The order of levels in a sextic potential in three dimensions

(a) A particle in three dimensions has H = −∇² + V with V = 2r⁶ − 2r⁴ + r² (ħ²/2m = 1). Let E(n, ℓ) be the level with n radial nodes and angular momentum ℓ ≥ 0. Place E(1, 0) among the nodeless levels E(0, ℓ).
(b) Place E(1, 1) among the nodeless levels E(0, ℓ). The rest is as in (a).

Bounds are rounded outwards (lower ones down, upper ones up). Percentages come from the rounded numbers as printed.

(a) Sector ℓ = 0. Here ∇²ψ = ψ″ + 2ψ′/r, with weight r². Let ξ = P exp(−∫W dr) have one node. States that vanish at ξ's node form a subspace of codimension one, on which Barta's argument works on each side, so E(1, 0) ≥ inf U with U = Hξ/ξ = V + div W − W² + (2WP′ − ∇²P)/P and div W = W′ + 2W/r. W is chosen to cancel the pole, and primes mean d/dr. Take P = r² − 5/8 and W = 4r³/5 + 19r/10. Then
  2WP′ − ∇²P = 16r⁴/5 + 38r²/5 − 6 = (16r²/5 + 48/5)(r² − 5/8)
  V + div W − W² = 34r⁶/25 − 126r⁴/25 + 139r²/100 + 57/10
  U = 34r⁶/25 − 126r⁴/25 + 459r²/100 + 153/10
  U − 227/15 = 34r⁶/25 − 126r⁴/25 + 459r²/100 + 1/6 = (34/25)r²(r² − 15/8)² + (3/50)(r² − 5/3)² + 7r²/800 ≥ 0
so E(1, 0) ≥ 227/15 > 15.13.

Take φ = e^(−3r²/2) and the orthogonal χ = (r² − 1/2)φ. Matrix elements are taken as (g, Hh) = ∫(g′h′ + Vgh). Averaging over the normalized φ², ⟨rⁿ⁺²⟩/⟨rⁿ⟩ = (n + 3)/6, so ⟨r²⟩ = 1/2, ⟨r⁴⟩ = 5/12, ⟨r⁶⟩ = 35/72, ⟨r⁸⟩ = 35/48 and ⟨r¹⁰⟩ = 385/288. Then
  (φ, Hφ) = ⟨2r⁶ − 2r⁴ + 10r²⟩ = 35/36 − 5/6 + 5 = 185/36
  (φ, Hχ) = ⟨2r⁸ − 3r⁶ + 11r⁴ − 11r²⟩ = 35/24 − 35/24 + 55/12 − 11/2 = −11/12
  (χ, Hχ) = ⟨2r¹⁰ − 4r⁸ + 25r⁶/2 − 45r⁴/2 + 25r²/2⟩ = 385/144 − 35/12 + 875/144 − 75/8 + 25/4 = 65/24
  ‖χ‖² = ⟨r⁴ − r² + 1/4⟩ = 5/12 − 1/2 + 1/4 = 1/6
The Ritz values solve (E − 185/36)(E − 65/4) = 121/24, so E(0, 0) ≤ 385/36 − √((50/9)² + 121/24) < 4.71 and E(1, 0) ≤ 385/36 + √((50/9)² + 121/24) < 16.69.

Sector ℓ = 2, where ψ = r²f(r) times a harmonic and the weight is r⁶. The state f = e^(−ar²/2) has ⟨rⁿ⁺²⟩/⟨rⁿ⟩ = (n + 7)/(2a), and kinetic energy 7a/2. So ⟨H⟩ = 7a/2 + 693/(4a³) − 63/(2a²) + 7/(2a), which has a minimum near a = 3.17, and a = 3 gives E(0, 2) ≤ 21/2 + 77/12 − 7/2 + 7/6 = 175/12 < 14.59.

Sector ℓ = 3, where ψ = r³f(r) times a harmonic and the weight is r⁸. Here H ≥ inf U with U = V + div W − W² and div W = W′ + 8W/r. For W = 3r,
  div W = 27 and W² = 9r²
  U = 2r⁶ − 2r⁴ − 8r² + 27
  U − 86/5 = 2r⁶ − 2r⁴ − 8r² + 49/5 = 2r²(r² − 3/2)² + 4(r² − 25/16)² + 11/320 ≥ 0
so E(0, 3) ≥ 86/5 = 17.2.

So E(0, 2) < E(1, 0) < E(0, 3), with 15.13 ≤ E(1, 0) ≤ 16.69, a width of 14% of its numerical height above E(0, 0). Numerically (uncertified), E(1, 0) ≈ 15.826, E(0, 0) ≈ 4.560, E(0, 2) ≈ 14.014 and E(0, 3) ≈ 19.924.

(b) Sector ℓ = 1. Writing ψ = rYf(r), with Y a spherical harmonic, makes f a radial function in 5 dimensions, with ∇²f = f″ + 4f′/r and weight r⁴. States that vanish at ξ's node form a subspace of codimension one, on which Barta's argument works on each side, so E(1, 1) ≥ inf U with U = Hξ/ξ = V + div W − W² + (2WP′ − ∇²P)/P and div W = W′ + 4W/r. Take P = r² − 9/10 and W = 13r³/15 + 19r/10 + 11/(125r). Then
  2WP′ − ∇²P = 52r⁴/15 + 38r²/5 − 1206/125 = (52r²/15 + 268/25)(r² − 9/10)
  V + div W − W² = 281r⁶/225 − 397r⁴/75 + 24781r²/7500 + 11457/1250 + 4004/(15625r²)
  U = 281r⁶/225 − 397r⁴/75 + 16927r²/2500 + 24857/1250 + 4004/(15625r²)
  r²(U − 89/4) = 281r⁸/225 − 397r⁶/75 + 16927r⁴/2500 − 5911r²/2500 + 4004/15625 = (281/225)(r⁴ − 1191r²/562 + 9/20)² + 6663r⁴/175625 + 11r²/625 + 839/250000 ≥ 0
so E(1, 1) ≥ 89/4 = 22.25.

Take φ = √r·e^(−2r²) and the orthogonal χ = (r² − 3/4)φ. Averaging over the normalized φ², ⟨rⁿ⁺²⟩/⟨rⁿ⟩ = (n + 6)/8, so ⟨1/r²⟩ = 2, ⟨r²⟩ = 3/4, ⟨r⁴⟩ = 3/4, ⟨r⁶⟩ = 15/16, ⟨r⁸⟩ = 45/32 and ⟨r¹⁰⟩ = 315/128. Then
  (φ, Hφ) = ⟨2r⁶ − 2r⁴ + 17r² − 4 + 1/(4r²)⟩ = 15/8 − 3/2 + 51/4 − 4 + 1/2 = 77/8
  (φ, Hχ) = ⟨2r⁸ − 7r⁶/2 + 37r⁴/2 − 99r²/4 + 17/4 − 3/(16r²)⟩ = 45/16 − 105/32 + 111/8 − 297/16 + 17/4 − 3/8 = −41/32
  (χ, Hχ) = ⟨2r¹⁰ − 5r⁸ + 169r⁶/8 − 373r⁴/8 + 541r²/16 − 33/8 + 9/(64r²)⟩ = 315/64 − 225/32 + 2535/128 − 1119/32 + 1623/64 − 33/8 + 9/32 = 543/128
  ‖χ‖² = ⟨r⁴ − 3r²/2 + 9/16⟩ = 3/4 − 9/8 + 9/16 = 3/16
The Ritz values solve (E − 77/8)(E − 181/8) = 1681/192, so E(0, 1) ≤ 129/8 − √((13/2)² + 1681/192) < 8.99 and E(1, 1) ≤ 129/8 + √((13/2)² + 1681/192) < 23.27.

Sector ℓ = 3, where ψ = r³f(r) times a harmonic and the weight is r⁸. The state f = e^(−ar²/2) has ⟨rⁿ⁺²⟩/⟨rⁿ⟩ = (n + 9)/(2a), and kinetic energy 9a/2. So ⟨H⟩ = 9a/2 + 1287/(4a³) − 99/(2a²) + 9/(2a), which has a minimum near a = 3.50, and a = 4 gives E(0, 3) ≤ 18 + 1287/256 − 99/32 + 9/8 = 5391/256 < 21.06.

Sector ℓ = 4, where ψ = r⁴f(r) times a harmonic and the weight is r¹⁰. Here H ≥ inf U with U = V + div W − W² and div W = W′ + 10W/r. For W = 7r/2,
  div W = 77/2 and W² = 49r²/4
  U = 2r⁶ − 2r⁴ − 45r²/4 + 77/2
  U − 117/5 = 2r⁶ − 2r⁴ − 45r²/4 + 151/10 = 2r²(r² − 7/4)² + 5(r² − 139/80)² + 7/1280 ≥ 0
so E(0, 4) ≥ 117/5 = 23.4.

So E(0, 3) < E(1, 1) < E(0, 4), with 22.25 ≤ E(1, 1) ≤ 23.27, a width of 7.4% of its numerical height above E(0, 1). Numerically (uncertified), E(1, 1) ≈ 22.727, E(0, 1) ≈ 8.860, E(0, 3) ≈ 19.924 and E(0, 4) ≈ 26.518.